Searching for the best lower bound from a fixed number of operators: 5 electrons in 4 orbitals of AlN⁻ at 4.30 Å

AlN⁻, with its nuclei 4.30 Å apart along z. We keep 5 electrons in 4 atom-centred combinations of ROHF/cc-pVDZ orbitals of the doublet, and freeze the other 16. They are 1 = s(Al), 2 = px(Al), 3 = px(N), 4 = pz(N).

Let a_p and b_p remove an up and a down electron from orbital p, and E_pq = a_p†a_q + b_p†b_q. Then H = Σ h_pq E_pq + ½ Σ (pq|rs) (E_pq E_rs − δ_qr E_ps) is defined by these rounded integrals, with h_pq = h_qp and (pq|rs) = (qp|rs) = (rs|pq). Any others are set to zero. That can drop small repulsion integrals, apart from their mean field, which we add to h. With that and the rounding, this H is only a model of the active space. Energies are in millihartree.
h11 = −1053, h22 = −795, h33 = −1246, h44 = −1271, h14 = 5, h23 = 26
(11|11) = 348, (11|22) = 301, (11|33) = 121, (11|44) = 123, (22|22) = 290, (22|33) = 123, (22|44) = 124, (33|33) = 634, (33|44) = 581, (44|44) = 657
(12|12) = 64, (23|23) = 2, (34|34) = 32
(11|14) = 2, (11|23) = −10, (22|23) = −7, (33|23) = −13, (44|23) = −12
(12|13) = −4

E₀ is the lowest energy of this finite-basis H for 5 electrons with total spin 1/2. ⟨H⟩ is linear in the moments γ_pq = ⟨E_pq⟩ and Γ(pq|rs) = ⟨E_pq E_rs⟩ − δ_qr γ_ps, the spin-free one- and two-electron reduced density matrices (RDMs). As H is real, we can take the state to be real, with γ_pq = γ_qp and Γ(pq|rs) = Γ(rs|pq) = Γ(qp|sr). Minimizing ⟨H⟩ over all values of the moments that meet a chosen set of necessary conditions is a semidefinite program, and gives a lower bound (the variational 2-RDM method, or bootstrap).

Our operators are the excitations E_pq, the triplet excitations M_pq = √6 b_p†a_q, the singlet pairs S_pq = b_q a_p + b_p a_q, the triplet pairs T_pq = √6 a_q a_p, the hole pairs S† and T†, and c_p = √2 a_p and c†. The square roots only clear fractions. Averaging a state over all directions of its spin leaves γ and Γ unchanged, so we always do so, for trial states too. Then γ and Γ determine the averages of our operators' products. Normal ordering gives
⟨E_pq†E_rs⟩ = δ_pr γ_qs + Γ(qp|rs)
⟨M_pq†M_rs⟩ = 3δ_pr γ_qs − Γ(qp|rs) − 2Γ(qs|rp)
⟨S_pq†S_rs⟩ = Γ(pr|qs) + Γ(ps|qr)
⟨T_pq†T_rs⟩ = Γ(pr|qs) − Γ(ps|qr)
For holes, add 2δ_pq w_rs + 2δ_rs w_pq − δ_ps w_rq − δ_rq w_ps to each Γ(pq|rs), where w = δ − γ.

The N-representability conditions that we impose are:
- Sum rules, two for the number of electrons and one for the total spin: R = Σ γ_pp − 5, R_pq = Σ_r Γ(pq|rr) − 4γ_pq and V = Σ Γ(pq|qp) + 4 are zero.
- Box bounds: 0 ≤ γ_pp ≤ 2, 0 ≤ Γ(pp|qq) ≤ 4, and any other γ is within ±1 and Γ within ±2.
- ⟨A†A⟩ ≥ 0 for each single operator A above.
- The square O†O has ⟨O†O⟩ ≥ 0 for every real combination O of the operators in a chosen basis, so that their moment matrix ⟨A†B⟩ is positive semidefinite. It has a block for each type of operator, and the constant 1 counts as type E. Complete blocks give the P (S, T), Q (S†, T†) and G (E, M) conditions.

This H is small enough to diagonalize, so we do that first. To make a trial state, we take the main kets of the exact lowest state, and optimize and round their amplitudes. This trial state, which we don't normalize, gives an upper bound. In its kets, pq creates the singlet pair a_p†b_q† + a_q†b_p†, pp creates a_p†b_p†, and a lone p creates a_p†.
ψ = 50|11 24 3⟩ + 25|11 34 2⟩ − 5|11 33 4⟩ − |11 22 4⟩ + |22 33 4⟩
Its energy is U ≈ −3248.893. The orbitals hold 2.00, 0.99, 1.01 and 1.00 electrons. By the gap we mean U minus the lower bound, and by a gain or loss a rise or fall of the lower bound. We also solve with complete blocks beforehand, and use that bound and E₀ to judge our progress and decide when to stop.

We start with the operators that act only within orbitals {1, 2} or {3, 4}:
Complete blocks: c, c†
Block E: 1, E11, E12, E21, E22, E33, E34, E43, E44
Block M: M11, M12, M21, M22, M33, M34, M43, M44
Block S: all but S13, S14, S23 and S24
Block S†: all but S13†, S14†, S23† and S24†
Block T: T12, T34
Block T†: T12†, T34†
The bound is then −3348.6.

We may add 10 operators, and want the smallest gap. We first choose them greedily. At each step we look for single operators or small groups that would rule out the current minimizer, and shortlist them, mainly by cheap estimates that use ψ. We try each candidate by solving again, and keep the one that raises the bound most per operator. Those that we show or work through are picked afterwards: the winner, and a sample that favours large gains and violations. Choices are made before rounding, and ties or very near ties are broken arbitrarily. Gains, losses and computed bounds follow from the rounded gaps, so a very small gain or loss shows as zero. Moments, matrix entries, weights and other diagnostics are each rounded from unrounded values, so they can disagree in the last digits, or show as zero when small. Numbers are computed in floating point unless they are called proved. Proved bounds are rounded outwards, and the windows between them come from the printed numbers. By the minimizer we mean the optimal moments, taken near their analytic centre if they aren't unique.

The dual solution is a certificate: it writes ⟨H⟩ as the bound plus nonnegative terms, such as weighted squares. A term's slack is its value in ψ, so the slacks add up to the gap and show where the bound, or ψ, falls short. In a tight certificate, an operator's square can therefore have a large weight only if the operator nearly annihilates ψ. A certificate's split into squares isn't unique, so squares that we quote in different places can come from different splits.

Step 1. The gap is 99.7. We try 26 candidates, and show 12.
Terms with most slack, taking at most one from each block: the square of c3† + 0.99 c2† with weight 14 has 25; 8.0(2 − Γ(12|31)) has 17.
(a) The minimizer has Γ(22|23) = −2 (0.02 in ψ; coefficient −14 in ⟨H⟩, counting every term with this moment), γ23 = 1.00 (0.12 in ψ; coefficient 52 in ⟨H⟩), γ22 = 0.99, γ33 = 1.01, Γ(22|22) = 0, Γ(22|33) = 1.00 and Γ(23|32) = −0.03. For O = M23 − 0.9 M22,
⟨O†O⟩ = [3γ33 − 2Γ(22|33) − Γ(23|32)] + 0.81[3γ22 − 3Γ(22|22)] − 1.8[3γ23 − 3Γ(22|23)] = 1.06 + 2.41 − 16.20 = −12.73, against 2.4 in ψ.
Adding M23 would constrain Γ(12|31), Γ(22|23), Γ(23|33) and Γ(23|44), whose box-bound terms have slack 17 + 12 + 11 + 8 = 48. It gains 43.6.
(b) For O = S22 + 0.9 S23,
⟨O†O⟩ = 2Γ(22|22) + 0.81[Γ(22|33) + Γ(23|32)] + 3.6Γ(22|23) = 0.00 + 0.79 − 7.20 = −6.41, against 1.3 in ψ.
Adding S23 would constrain Γ(12|13), Γ(22|23) and Γ(23|33), whose box-bound terms have slack 16 + 12 + 11 = 39. It gains 30.8.
Gains from other candidates: E13 → 38.6; E41 → 6.5; E42 → 0.0; M14 → 7.6; M31 → 25.0; M32 → 31.8; M42 → 0.0; S14† → 7.6; S23† → 39.1; S24† → 0.0.
We keep M23, which moves an electron from px(N) to px(Al) and flips its spin.

Step 2. The gap is 56.1. We try 27 candidates, and show 9.
Slack in each block or other part of the certificate, leaving out any that rounds to zero: box bounds 39, single operators 2, E 2, M 4, c† 9.
Terms with most slack: 8.0(2 − Γ(12|13)) has 16; 8.0(2 − Γ(23|44)) has 15.
(a) The minimizer has Γ(12|13) = 2 (0.02 in ψ; coefficient −8 in ⟨H⟩), γ11 = 1.99, γ22 = 0.99, Γ(11|22) = 1.95, Γ(11|33) = 2.01, Γ(12|21) = −0.97 and Γ(13|31) = −1.01. For O = M12 + 0.8 M31,
⟨O†O⟩ = [3γ22 − 2Γ(11|22) − Γ(12|21)] + 0.64[3γ11 − 2Γ(11|33) − Γ(13|31)] − 4.8Γ(12|13) = 0.04 + 1.89 − 9.60 = −7.67, against 1.8 in ψ.
Adding M31 would constrain Γ(12|13), whose box-bound term has slack 16. It gains 15.0.
(b) The minimizer has γ33 = 1.01. For O = M13 + 0.8 M21,
⟨O†O⟩ = [3γ33 − 2Γ(11|33) − Γ(13|31)] + 0.64[3γ11 − 2Γ(11|22) − Γ(12|21)] − 4.8Γ(12|13) = 0.02 + 1.95 − 9.60 = −7.63, against 1.8 in ψ.
Adding M13 would constrain Γ(12|13), whose box-bound term has slack 16. It gains 22.9.
(c) The minimizer has Γ(14|33) = 0.52 (0.00 in ψ; coefficient 0 in ⟨H⟩), Γ(13|34) = 0, Γ(33|44) = 1.01 and Γ(34|43) = −0.99. For O = S34 − 0.4 S13,
⟨O†O⟩ = [Γ(33|44) + Γ(34|43)] + 0.16[Γ(11|33) + Γ(13|31)] − 0.8[Γ(13|34) + Γ(14|33)] = 0.02 + 0.16 − 0.42 = −0.24, against 0.17 in ψ.
Adding S13 gains 0.0.
Gains from other candidates: E13 → 22.2; E31 → 15.0; M14 → 7.5; S23 → 17.6; S24 → 4.9; S23† → 20.0.
We keep M13, which moves an electron from px(N) to s(Al) and flips its spin. Since M13 puts an electron into the nearly full s(Al), it nearly annihilates ψ, and its square averages to only 0.0016 there. The new certificate has M13 in the square of M13 − 0.3 M12 + 0.15 M21, with weight 8.9, and its cross terms with M13 supply all of the coefficient −8 of Γ(12|13) in ⟨H⟩.

If a square averages to −v at the minimizer, forcing it up to zero should raise the bound by about kv²/2, where k is its stiffness. A new operator often gains more than that, since it allows other squares too. One extra solve gives the stiffness of every square: 1/k = gᵀ(∇²Φ)⁻¹g, where g is the gradient of that average with respect to the independent moments, and Φ = −μ Σ log det is the interior-point solver's barrier, summed over the blocks and scalar inequalities, at the central path's point with μ = gap/200. These estimates can be a poor guide, so we leave them out at steps where box bounds account for much of the gap.

Step 3. The gap is 33.2. We try 25 candidates, and show 8.
(a) The minimizer has Γ(22|23) = 0.44 (0.02 in ψ; coefficient −14 in ⟨H⟩) and Γ(23|44) = 1.32 (0.12 in ψ; coefficient −24 in ⟨H⟩). For A = M32, B = M22 and C = M44,
⟨A†A⟩ = 3γ22 − 2Γ(22|33) − Γ(23|32) = 0.93
⟨A†B⟩ = −3Γ(22|23) = −1.31, ⟨B†B⟩ = 3γ22 − 3Γ(22|22) = 2.93
⟨A†C⟩ = −Γ(23|44) − 2Γ(24|43) = −1.68, ⟨B†C⟩ = −Γ(22|44) − 2Γ(24|42) = −2.93, ⟨C†C⟩ = 3γ44 − 3Γ(44|44) = 2.93
So O = A + 0.9B + 0.9C has ⟨O†O⟩ = −4.5, against 1.9 in ψ.
Adding M32 would give the enlarged matrix the lowest eigenvalue −2.2, whose eigenvector's square has stiffness 4.2, which suggests a gain of 10. It gains 12.0.
(b) The minimizer has Γ(11|14) = −2 (0.00 in ψ; coefficient 4 in ⟨H⟩), Γ(14|44) = 0.63 (0.00 in ψ; coefficient 0 in ⟨H⟩), γ11 = 1.98, γ14 = −0.15, γ44 = 1.02, Γ(11|11) = 1.95, Γ(11|44) = 2.04, Γ(14|41) = −1.02 and Γ(44|44) = 0.05. For O = E14 − 0.7 E44 + 0.6 E11,
⟨O†O⟩ = [γ44 + Γ(14|41)] + 0.49[γ44 + Γ(44|44)] + 0.36[γ11 + Γ(11|11)] − 1.4Γ(14|44) + 1.2[γ14 + Γ(11|14)] − 0.84Γ(11|44) = 0.00 + 0.52 + 1.41 − 0.88 − 2.58 − 1.71 = −3.24, against 0.25 in ψ.
Adding E14 would give eigenvalue −2.1 and stiffness 6.7, so we expect 15. It gains 7.4.
Gains from other candidates: M14 → 7.3; M41 → 7.4; M42 → 0.0; S23 → 7.3; S23† → 11.1; T13† → 0.2.
We keep M32, which moves an electron from px(Al) to px(N) and flips its spin.

Step 4. The gap is 21.18. We try 21 candidates, and show 10.
Terms with most slack: the square of M23 − 0.76 M22 − 0.58 M32 − 0.5 M44 + … with weight 5.5 has 8; 4.0(2 + Γ(11|14)) has 8; the square of E22 + 0.96 E11 + 0.06 E33 − 2.94 with weight 226 has 1.9.
(a) The minimizer has Γ(11|14) = −2 (0.00 in ψ; coefficient 4 in ⟨H⟩), Γ(14|44) = 0.61 (0.00 in ψ; coefficient 0 in ⟨H⟩), γ11 = 1.97, γ14 = −0.16, γ44 = 1.03, Γ(11|11) = 1.95, Γ(11|44) = 2.03, Γ(14|41) = −0.98 and Γ(44|44) = 0.05. For O = E14 − 0.7 E44 + 0.6 E11,
⟨O†O⟩ = [γ44 + Γ(14|41)] + 0.49[γ44 + Γ(44|44)] + 0.36[γ11 + Γ(11|11)] − 1.4Γ(14|44) + 1.2[γ14 + Γ(11|14)] − 0.84Γ(11|44) = 0.05 + 0.53 + 1.41 − 0.85 − 2.59 − 1.71 = −3.16, against 0.25 in ψ.
Adding E14 gains 7.21.
(b) For O = S11† + S14†,
⟨O†O⟩ = [4 − 4γ11 + 2Γ(11|11)] + [2 − γ11 − γ44 + Γ(11|44) + Γ(14|41)] + 2[2Γ(11|14) − 2γ14] = 0.02 + 0.05 − 7.36 = −7.29, against less than 0.01 in ψ.
Adding S14† gains 7.28.
(c) For O = M11 − 0.8 M41,
⟨O†O⟩ = [3γ11 − 3Γ(11|11)] + 0.64[3γ11 − 2Γ(11|44) − Γ(14|41)] + 4.8Γ(11|14) = 0.06 + 1.81 − 9.60 = −7.73, against 1.9 in ψ.
Adding M41 gains 7.39.
Gains from other candidates: E41 → 5.84; M14 → 7.29; M24 → 0.29; M42 → 0.00; S23 → 0.47; S23† → 2.63; T13† → 0.21.
We keep M41, which moves an electron from s(Al) to pz(N) and flips its spin.

In tables, O combines the new operators, and perhaps some already in the basis, so that its square has a negative average at the minimizer.

Steps 5 to 10, showing only what we keep:
step | gap | add | O | ⟨O†O⟩ | in ψ | gain
5 | 13.79 | E32 | E33 − 0.9 E22 − 0.6 E32 | −0.46 | 0.33 | 4.73
6 | 9.06 | E23 | E22 − 0.7 E33 − 0.5 E23 | −0.24 | 0.41 | 6.13
7 | 2.932 | S23† | S11† − 0.3 S23† | −0.091 | 0.11 | 0.963
8 | 1.969 | M14 | M14 − 0.7 M44 − 0.6 M22 | −0.35 | 0.88 | 0.244
9 | 1.725 | S23 | S22 + 0.5 S33 − 0.2 S23 | −0.018 | 0.018 | 0.100
10 | 1.625 | E14 | E14 + 0.8 E22 − 0.6 E44 | −0.47 | 0.043 | 0.248

With 10 operators added, the bound is −3250.270 and the gap is 1.377.

Later choices can make earlier ones redundant, so we next try swaps. We take out each of the added operators in turn, try up to 20 likely others in its place, and list the best of them. For up to seven rounds we make the best swap, unless it gains very little. After the first round, a table may show only the best swap and a random sample of the others.

Swap 1. The gap is 1.377.
take out | gap without it | put in | gap then
E14 | 1.625 | S14† | 1.464
E23 | 1.959 | E41 | 1.077
E32 | 6.84 | E41 | 5.27
M13 | 1.804 | E41 | 1.244
M14 | 1.754 | E41 | 0.866
M23 | 1.408 | E41 | 0.785
M32 | 1.410 | E41 | 0.779
M41 | 1.409 | E41 | 0.783
S23 | 1.659 | E41 | 1.143
S23† | 1.762 | E41 | 1.102
Without M32, the minimizer has γ14 = −0.10 (0.00 in ψ; coefficient 10 in ⟨H⟩) and Γ(14|44) = −0.10 (0.00 in ψ; coefficient 0 in ⟨H⟩). For A = E44, B = E11, C = E33 and D = E41,
⟨A†A⟩ = γ44 + Γ(44|44) = 1.0378
⟨A†B⟩ = Γ(11|44) = 2.0033, ⟨B†B⟩ = γ11 + Γ(11|11) = 3.959
⟨A†C⟩ = Γ(33|44) = 1.0189, ⟨B†C⟩ = Γ(11|33) = 2.0278, ⟨C†C⟩ = γ33 + Γ(33|33) = 1.057
⟨A†D⟩ = γ14 + Γ(14|44) = −0.197, ⟨B†D⟩ = Γ(11|14) = −0.099, ⟨C†D⟩ = Γ(14|33) = −0.103, ⟨D†D⟩ = γ11 + Γ(14|41) = 0.98
So O = A − 0.8B + 0.6C + 0.2D has ⟨O†O⟩ = −0.010, against 0.044 in ψ.
We swap M32 for E41.

Swap 2. The gap is 0.779.
Terms with most slack: the square of E22 + 0.9 E11 + 0.07 E32 − 2.8 + … with weight 209 has 0.25; the square of M42 with weight 0.36 has 0.18.
take out | gap without it | put in | gap then
E23 | 1.084 | S24† | 0.932
M13 | 1.400 | S13† | 0.891
M23 | 0.785 | S24† | 0.630
M41 | 0.785 | S24† | 0.630
S23† | 1.103 | S24† | 0.979
Without M23, the minimizer has Γ(11|22) = 1.979 (1.987 in ψ) and Γ(12|24) = 0.07 (0.00 in ψ; coefficient 0 in ⟨H⟩). For A = S12† and B = S24†,
⟨A†A⟩ = 2 − γ11 − γ22 + Γ(11|22) + Γ(12|21) = 0
⟨A†B⟩ = −γ14 + Γ(12|24) + Γ(14|22) = 0.073, ⟨B†B⟩ = 2 − γ22 − γ44 + Γ(22|44) + Γ(24|42) = 1.99
So O = A − 0.04B has ⟨O†O⟩ = −0.0027, against 0.0024 in ψ.
We swap M23 for S24†.

Swap 3. The gap is 0.630.
take out | gap without it | put in | gap then
E32 | 8.45 | T13† | 4.07
E41 | 0.860 | T24† | 0.633
M41 | 0.630 | S13† | 0.591
S23† | 0.980 | E13 | 0.916
S24† | 0.785 | S13† | 0.769
Without M41, the minimizer has Γ(13|34) = 0.029 (0.000 in ψ; coefficient 0 in ⟨H⟩) and γ14 = −0.022 (0.000 in ψ; coefficient 10 in ⟨H⟩). For A = S13† and B = S34†,
⟨A†A⟩ = 2 − γ11 − γ33 + Γ(11|33) + Γ(13|31) = 0.000
⟨A†B⟩ = −γ14 + Γ(13|34) + Γ(14|33) = 0.029, ⟨B†B⟩ = 2 − γ33 − γ44 + Γ(33|44) + Γ(34|43) = 0
So O = A − B has ⟨O†O⟩ = −0.058, against 0.0003 in ψ.
We swap M41 for S13†.

Swap 4. The gap is 0.591.
Slack by part: E 0.10, M 0.36, S 0.06, S† 0.07.
take out | gap without it | put in | gap then
E14 | 1.643 | M42 | 0.604
E32 | 5.56 | T13† | 4.00
M13 | 0.658 | T24† | 0.557
M14 | 0.792 | T24† | 0.551
S13† | 0.630 | E13 | 0.596
S23† | 0.919 | T24† | 0.890
Without M14, the minimizer has Γ(24|42) = 0.99 (0.50 in ψ; coefficient 0 in ⟨H⟩) and γ14 = −0.04 (0.00 in ψ; coefficient 10 in ⟨H⟩). For A = T12† and B = T24†,
⟨A†A⟩ = 6 − 3γ11 − 3γ22 + Γ(11|22) − Γ(12|21) = 0.00
⟨A†B⟩ = 3γ14 + Γ(12|24) − Γ(14|22) = −0.08, ⟨B†B⟩ = 6 − 3γ22 − 3γ44 + Γ(22|44) − Γ(24|42) = 0.02
So O = A + 0.9B has ⟨O†O⟩ = −0.13, against 0.42 in ψ.
We swap M14 for T24†.

Swap 5. The gap is 0.551.
Terms with most slack: the square of T12† + 0.24 T24† + … with weight 12 has 0.35; the square of S12† + 0.12 S34† + … with weight 184 has 0.07.
take out | gap without it | put in | gap then
E23 | 0.773 | T13† | 0.667
E32 | 5.41 | T13† | 3.81
E41 | 0.565 | M14 | 0.555
M13 | 0.559 | T13† | 0.538
T24† | 0.792 | M14 | 0.591
Without M13, the minimizer has Γ(24|42) = 0.99 (0.50 in ψ; coefficient 0 in ⟨H⟩) and Γ(14|32) = −0.06 (0.00 in ψ; coefficient 0 in ⟨H⟩). For A = T13† and B = T24†,
⟨A†A⟩ = 6 − 3γ11 − 3γ33 + Γ(11|33) − Γ(13|31) = 0
⟨A†B⟩ = Γ(12|34) − Γ(14|32) = 0.067, ⟨B†B⟩ = 6 − 3γ22 − 3γ44 + Γ(22|44) − Γ(24|42) = 0.02
So O = A − 0.8B has ⟨O†O⟩ = −0.094, against 0.33 in ψ.
We swap M13 for T13†.

Swap 6. The gap is 0.538.
take out | gap without it | put in | gap then
E14 | 1.495 | M42 | 0.692
E23 | 0.667 | M14 | 0.659
E32 | 3.81 | E42 | 3.74
E41 | 0.560 | M14 | 0.549
S23 | 0.735 | M14 | 0.725
S13† | 1.431 | M13 | 0.564
S23† | 10.01 | M13 | 0.879
S24† | 0.776 | M41 | 0.741
T13† | 0.559 | M13 | 0.551
T24† | 0.795 | M14 | 0.592
These swaps would gain very little, if anything, so we stop.

A greedy search favours the blocks that it has already opened. So for each block that lacks more than 4 operators at the start, we also try filling it first, and using the others only once it stops gaining. In both stages we undo any last steps that gain little per operator. These are the operators picked, with the gap after each:
Block E first: E13 → 61.1; E32 → 27.45; E23 → 10.99; E14 → 3.69; E41 → 2.173; E31 → 1.770; S23† → 1.252; M13 → 1.022; S23 → 0.798; M14 → 0.772.
Block M first: M23 → 56.1; M13 → 33.2; M32 → 21.18; M41 → 13.79; M24 → 13.46; M14 → 13.05; M42 → 12.42; E32 → 7.23; E23 → 2.264; S23† → 1.691.
We also try a beam search, with a tighter shortlist. It extends each basis by only its most promising candidates, and keeps the best four such bases of each size, counting those with equal gaps as one. It picks these, with the gap after each: E32 → 65.8; M13 → 28.17; S23 → 10.72; E14 → 3.43; E41 → 1.721; E23 → 1.179; S23† → 0.872; M14 → 0.789; S24† → 0.630; S13† → 0.591.

We can also work downwards, by completing blocks and then repeatedly dropping the new operators that the certificate needs least, until few enough are left:
blocks completed | new operators | gap with them all | left after pruning | gap
all | 32 | 0.527 | E14, E23, E32, E41, S23, S13†, S23†, S24†, T13†, T24† | 0.538

The best choice that we kept is E14, E23, E32, E41, S23, S13†, S23†, S24†, T13† and T24†, with a gap of 0.538 against the greedy 1.377. It has 5 operators in common with the greedy choice.

Completing every block, which gives all of P, Q and G, would leave a gap of 0.527. Adding the T1 and T2 conditions as well, ⟨O†O + OO†⟩ ≥ 0 for every cubic O, would leave 0.136.

For a proof in whole numbers, we take the conditions that we chose, and leave out operators or split blocks wherever that loses little. We then search for whole numbers near their sum-of-squares certificate for 100⟨H⟩, by lattice reduction and simulated annealing, having found nothing good enough for 40⟨H⟩. Each Gram matrix Z below is given by its lower triangle. It is positive semidefinite, since in Gaussian elimination every pivot is positive, and so Σ Z_AB ⟨A†B⟩ ≥ 0.

1: 119529
E22: −49183 20390
E11: −35302 14452 10462
E14: −1409 742 340 368
E32: −3526 1462 1036 54 105
E23: 1020 −418 −302 −4 −30 9
E41: 473 −194 −140 −6 −14 4 2
Pivots: 119529, 153, 0.07, 99, 0.17, 0.04, 0.04

S22: 4161
S33: 485 78
S23: −247 −31 15
Pivots: 4161, 21, 0.11

S11†: 11273
S44†: 3 2473
S33†: 0 800 2026
S22†: 1600 0 −420 383
S23†: −200 0 −11 −17 5
Pivots: 11273, 2473, 1767, 56, 0.01

S12†: 19175
S34†: −29 3135
S13†: −459 0 108
S24†: −274 8 9 4
Pivots: 19175, 3135, 97, 0.005

T12†: 12841
T13†: −59 174
T24†: 274 −9 70
T34†: 29 0 8 1
Pivots: 12841, 174, 64, 0.08

Single squares, with |O|² = O†O: 436|T14†|²
Sum rules: −2896 R − 15641 R11 − 15179 R22 − 2432 R23 + 27459 R33 + 27505 R44 + 33 V
Subtract the averages of all these from 100⟨H⟩. For example, these coefficients of 100⟨H⟩ split as follows:
γ23: 5200 = −5848 (E) + 1014 (S†) + 306 (T†) + 9728 (sum rules)
Γ(11|23): −2000 = 1468 (E) − 918 (S†) − 118 (T†) − 2432 (sum rules)
Γ(12|21): 6400 = 19175 (S†) − 12841 (T†) + 66 (sum rules)
Γ(12|31): −800 = −918 (S†) + 118 (T†)
Γ(22|23): −1400 = 2088 (E) − 988 (S) − 68 (S†) − 2432 (sum rules)
Γ(23|32): 200 = 114 (E) + 15 (S) + 5 (S†) + 66 (sum rules)
Γ(23|33): −2600 = −124 (S) − 44 (S†) − 2432 (sum rules)
Γ(23|44): −2400 = 16 (S†) + 16 (T†) − 2432 (sum rules)
Γ(34|43): 3200 = 3135 (S†) − 1 (T†) + 66 (sum rules)
The remainder is −324747 − 100γ11 + 168Γ(22|22) + 366Γ(44|44), which by the box bounds is at least −324947.
So E₀ ≥ −324947/100. The computed bound was −3249.431, so this shorter proof gives up 0.039.

With the trial state, we have proved −3249.470 ≤ E₀ ≤ −3248.892, a window of 0.578. Our earlier diagonalization gave E₀ ≈ −3249.029, so the lower bound is off by 0.441 and the upper by 0.137.